Exactly solvable pieces for the SU(3) Heisenberg model on the bilayer honeycomb lattice, J = (1, 1/2)

SU(3) spins, each with three colours, sit on the infinite bilayer honeycomb lattice. Its 2D cell has four sites (A1 to A4), and A2(−1,0) is A2 shifted by (−1,0) cells. Each cell's eight bonds form two symmetry classes:
class 1, J₁ = 1: A1–A2, A1–A2(−1,0), A1–A2(0,−1), A3–A4, A3–A4(1,0), A3–A4(0,1) (in a layer, making separate nets)
class 2, J₂ = 1/2: A1–A4, A2–A3 (rungs, making dimers)
H = Σ J Pᵢⱼ counts each bond once, and Pᵢⱼ swaps two sites' colours. Bound the ground-state energy per site, e.

Decimal bounds are rounded outwards (lower ones down, upper ones up). Gaps and percentages come from the printed numbers.

Let pₖ be the mean of ⟨P⟩ over class k. The classes have 3/2 and 1/2 bonds per site, so e = (3/2)p₁ + (1/4)p₂. An operator inequality on a small piece, averaged over its symmetry copies, constrains p₁ and p₂ in any state. Minimizing e under such constraints gives a lower bound. A piece's sites are numbered as listed. The sum C of all swaps within a set equals Σ (column − row) over the boxes of its Young diagram, which has at most three rows, and subsets' diagrams combine by the Littlewood–Richardson rule. Diagrams are given by row lengths, in the order of the C terms.

Single bonds allow −1 ≤ p₁, p₂ ≤ 1, so e ≥ −7/4, with the optimum p = (−1, −1).

Stars.
(a) On the three-arm star {A1, A2, A2(−1,0), A2(0,−1)}, P₁₂+P₁₃+P₁₄ = C(1…4) − C(2…4) has minimum −2, at [2,1,1] [2,1] (C = −2, 0), and next −1, at [3,1] [3] (C = 2, 3). Its three bonds of class 1 give 3p₁ ≥ −2, which the last optimum's −3 violates.
(b) On the four-arm star {A1, A2, A4, A2(−1,0), A2(0,−1)}, P₁₂+P₁₃+P₁₄+P₁₅ = C(1…5) − C(2…5) has minimum −2, at [2,2,1] [2,2] (C = −2, 0) and [3,1,1] [3,1] (C = 0, 2), and next −1, at [4,1] [4] (C = 5, 6). Its bonds 1–2, 1–4, 1–5 (class 1) and 1–3 (class 2) give 3p₁ + p₂ ≥ −2, which the last optimum's −4 violates.
By (a) and (b), e = (1/4)(3p₁) + (1/4)(3p₁ + p₂) ≥ −1/2 − 1/2 = −1, now at p = (−2/3, 0).

Complete multipartite pieces.
(c) On the square {A1, A3, A2, A4} (opposite corners first), P₁₃+P₁₄+P₂₃+P₂₄ = C(1…4) − C(3,4) − C(1,2) has minimum −2, at [2,1,1] [2] [1,1] (C = −2, 1, −1) and [2,2] [2] [2] (C = 0, 1, 1), up to swapping like groups of sites, and next 0, for example at [2,1,1] [1,1] [1,1] (C = −2, −1, −1). Its bonds 1–3, 2–4 (class 1) and 1–4, 2–3 (class 2) give 2p₁ + 2p₂ ≥ −2, which the last optimum's −4/3 satisfies.
They gain nothing, as p = (−2/3, 0) still satisfies the one inequality kept for these pieces.

Trial states give upper bounds.
A group of n sites, antisymmetrized in n colours, has P = −1 inside. Between groups of n and m sites with s colours in common, ⟨P⟩ = s/(nm).
Colour {A1, A2(0,−1)} with 1,2, {A2, A1(0,1)} with 1,3, {A3, A4(0,1)} with 2,3, {A4, A3(0,−1)} with 1,3, {A2(0,1), A1(0,2)} with 2,3 and {A3(0,1), A4(0,2)} with 1,2, and repeat by (1,0) and (1,−3). Then p₁ = (6 × (−1) + 12 × 1/4)/18 = −1/6 and p₂ = 1/4, so e ≤ −3/16 = −0.1875.
Colour {A1, A1(0,−1), A2(0,−1)} with 1,2,3, {A2, A1(0,1), A2(0,1)} with 1,2,3, {A3, A3(1,0), A4(1,0)} with 1,2,3 and {A4, A3(−1,0), A4(−1,0)} with 1,2,3, and repeat by (1,1) and (1,−2). Then p₁ = (8 × (−1) + 10 × 1/3)/18 = −7/27 and p₂ = 1/3, so e ≤ −11/36 < −0.3055.
Random colours have e = 7/12, and the second state gains 8/9 on that.

Each row keeps the pieces above it, except in the last column. Gaps run from the exact fractions above to the −11/36 of the second state, relative to that gain.
pieces added | inequalities kept for these pieces (the strongest for each left side) | e ≥ | gap | e ≥ from these and single bonds
single bonds | 4 | −1.7500 | 163% | −1.7500
stars | 4 | −1.0000 | 78% | −1.0000
complete multipartite pieces | 1 | −1.0000 | 78% | −1.5000
The last column also rests on:
  for complete multipartite pieces, e = (5/4)p₁ + (1/8)(2p₁ + 2p₂) ≥ −5/4 − 1/4 = −3/2
Of the inequalities kept in all rows together, two aren't printed above, as no bound in the table needs them.

So −1.0000 ≤ e ≤ −0.3055. The second state leaves slack 11/9 in (a) and 14/9 in (b). Multiplied by 1/4 and 1/4, that is 44% and 56% of the gap of 25/36. With e ≤ −11/36, the inequalities above force −0.667 ≤ p₁ ≤ −0.044; p₂ ≥ −0.956. Separable pairs have p₁ ≥ 0, so there are entangled bonds in class 1.

Varying J₂ alone needs no new inequality. The bound is then a broken line:
J₂ | optimal p | e ≥
0 to 1 | (−2/3, 0) | −1
1 to 2 | (−1/2, −1/2) | −3/4 − (1/4)J₂